A wire network of eight cells at flux 1/4 per square

1 · · · ·
2 3 4 5 6
7 8 · · ·

Equal digits mark the unit squares of one cell, and thin wires follow the cells' outlines. With f = 1/4 flux quanta per square, bound the lowest eigenvalue λ of (−i d/ds − a)², where a is the vector potential along a wire and junctions are Kirchhoff. In a superconductor, λ sets the Little–Parks shift of Tc.

Bounds are rounded outwards (lower ones down, upper ones up). Percentages come from the printed bounds.

From the picture's lower left corner, the junctions are at A(0, 2), B(1, 2), C(2, 2), D(3, 2), E(4, 2), F(0, 1), G(1, 1), H(2, 1), I(3, 1), J(4, 1), K(1, 0). A ring of length P whose flux is δ from an integer costs at least (2πδ/P)². Share out each wire's kinetic energy among rings:

cells enclosed | wires | P | flux | level | share | share×level ≥
1 | AB AB′ | 4 | 1/4 | π²/64 | 1/2 | 0.077
4 | CD CH DI HI | 4 | 1/4 | π²/64 | 1/6 | 0.025
5 | DE DI EJ IJ | 4 | 1/4 | π²/64 | 1/6 | 0.025
6 | EJ EJ′ | 4 | 1/4 | π²/64 | 1/2 | 0.077
7 | FG FK GK | 4 | 1/4 | π²/64 | 1/6 | 0.025
8 | GH GK HK | 4 | 1/4 | π²/64 | 1/6 | 0.025
1, 2 | AB′ AF BG FG | 6 | 1/2 | π²/36 | 1/3 | 0.091
2, 3 | AB AF BC CH FG GH | 6 | 1/2 | π²/36 | 1/6 | 0.045
2, 7 | AB AF BG FK GK | 6 | 1/2 | π²/36 | 1/6 | 0.045
3, 4 | BC BG CD DI GH HI | 6 | 1/2 | π²/36 | 1/6 | 0.045
3, 8 | BC BG CH GK HK | 6 | 1/2 | π²/36 | 1/3 | 0.091
4, 5 | CD CH DE EJ HI IJ | 6 | 1/2 | π²/36 | 1/3 | 0.091
5, 6 | DE DI EJ′ IJ | 6 | 1/2 | π²/36 | 1/3 | 0.091
7, 8 | FG FK GH HK | 6 | 1/2 | π²/36 | 1/3 | 0.091
1, 2, 3, 4, 7, 8 | AB′ AF BC CD DI FK HI HK | 12 | 3/2 | π²/144 | 1/6 | 0.011
2, 3, 4, 5, 6, 7 | AB AF BC CD DE EJ′ FK GH GK HI IJ | 14 | 3/2 | π²/196 | 1/6 | 0.008

No wire's shares may exceed 1 in all, and each wire collects share×level from every ring through it. The phase θ is for later.

wire | cells beside it | ℓ | θ = 2πf∫x dy | share used | cost per probability
AB | 1, 2 | 1 | 0 | 1 | 0.077 + 0.045 + 0.045 + 0.008 = 0.175
AB′ | 1 | 3 | −π/2 | 1 | 0.077 + 0.091 + 0.011 = 0.179
AF | 2 | 1 | 0 | 1 | 0.091 + 0.045 + 0.045 + 0.011 + 0.008 = 0.200
BC | 3 | 1 | 0 | 1 | 0.045 + 0.045 + 0.091 + 0.011 + 0.008 = 0.200
BG | 2, 3 | 1 | −π/2 | 1 | 0.091 + 0.045 + 0.045 + 0.091 = 0.272
CD | 4 | 1 | 0 | 1 | 0.025 + 0.045 + 0.091 + 0.011 + 0.008 = 0.180
CH | 3, 4 | 1 | −π | 1 | 0.025 + 0.045 + 0.091 + 0.091 = 0.252
DE | 5 | 1 | 0 | 1 | 0.025 + 0.091 + 0.091 + 0.008 = 0.215
DI | 4, 5 | 1 | −3π/2 | 1 | 0.025 + 0.025 + 0.045 + 0.091 + 0.011 = 0.197
EJ | 5, 6 | 1 | −2π | 1 | 0.025 + 0.077 + 0.091 = 0.193
EJ′ | 6 | 3 | −5π/2 | 1 | 0.077 + 0.091 + 0.008 = 0.176
FG | 2, 7 | 1 | 0 | 1 | 0.025 + 0.091 + 0.045 + 0.091 = 0.252
FK | 7 | 2 | 0 | 1 | 0.025 + 0.045 + 0.091 + 0.011 + 0.008 = 0.180
GH | 3, 8 | 1 | 0 | 1 | 0.025 + 0.045 + 0.045 + 0.091 + 0.008 = 0.214
GK | 7, 8 | 1 | −π/2 | 1 | 0.025 + 0.025 + 0.045 + 0.091 + 0.008 = 0.194
HI | 4 | 1 | 0 | 1 | 0.025 + 0.045 + 0.091 + 0.011 + 0.008 = 0.180
HK | 8 | 2 | −π | 1 | 0.025 + 0.091 + 0.091 + 0.011 = 0.218
IJ | 5 | 1 | 0 | 1 | 0.025 + 0.091 + 0.091 + 0.008 = 0.215

The cheapest wire bounds the whole, so λ ≥ 0.175, set by AB. From above, London's trial state has constant modulus. If its phase winds (0, 0, 1, 0, 0, 0, 0, 0) times around the cells, its loop currents 2πj obey Kirchhoff's equations, with lengths as resistances and winding − flux as the source:

4j₁ − j₂ = −1/4
−j₁ + 4j₂ − j₃ − j₇ = −1/4
−j₂ + 4j₃ − j₄ − j₈ = 1 − 1/4
−j₃ + 4j₄ − j₅ = −1/4
−j₄ + 4j₅ − j₆ = −1/4
−j₅ + 4j₆ = −1/4
−j₂ + 4j₇ − j₈ = −1/4
−j₃ − j₇ + 4j₈ = −1/4

Thus j ≈ (−0.0798, −0.0691, 0.1453, −0.0504, −0.0968, −0.0867, −0.0921, −0.0492), and Σj×(right side) ≈ 0.2400. Times 4π², over the total length 24, this gives λ ≤ 0.3948. The windings (0, 1, 0, 0, 0, 0, 0, 0) give the next-lowest value, 0.4137.

Solving on each wire gives an exact count. The levels below k² number Σ⌊kℓ/π⌋ plus the negative pivots of the Hermitian matrix with diagonal Σ cot kℓ and off-diagonals −Σexp(iθ)/sin kℓ.

Here every kℓ is below π, so only the pivots count.

k | pivots, A to K | count
0.5543 | 3.14, 3.28, 3.75, 3.88, 2.21, 1.86, 3.39, 3.10, 2.35, 0.102, 0.013 | 0
0.5544 | 3.14, 3.28, 3.75, 3.88, 2.21, 1.86, 3.39, 3.10, 2.34, 0.100, −0.0014 | 1

The count gives 0.30724 ≤ λ ≤ 0.30736. The rings reach 57% of that upper bound, and London's exceeds it by 28%.

The three methods at this and other fields:

flux f | rings' bound, best shares | λ | London's bound | windings
1/12 | 0.0275 | 0.0483 to 0.0484 | 0.0490 | (0, 0, 0, 0, 0, 0, 0, 0)
1/6 | 0.101 | 0.177 to 0.178 | 0.196 | (0, 0, 0, 0, 0, 0, 0, 0)
1/4 | 0.187 | 0.30724 to 0.30736 | 0.395 | (0, 0, 1, 0, 0, 0, 0, 0)
1/3 | 0.145 | 0.425 to 0.426 | 0.543 | (0, 1, 0, 1, 0, 0, 0, 0)
5/12 | 0.222 | 0.449 to 0.450 | 0.562 | (0, 1, 0, 0, 1, 0, 0, 1)
1/2 | 0.308 | 0.479 to 0.480 | 0.561 | (0, 1, 0, 1, 0, 1, 0, 1)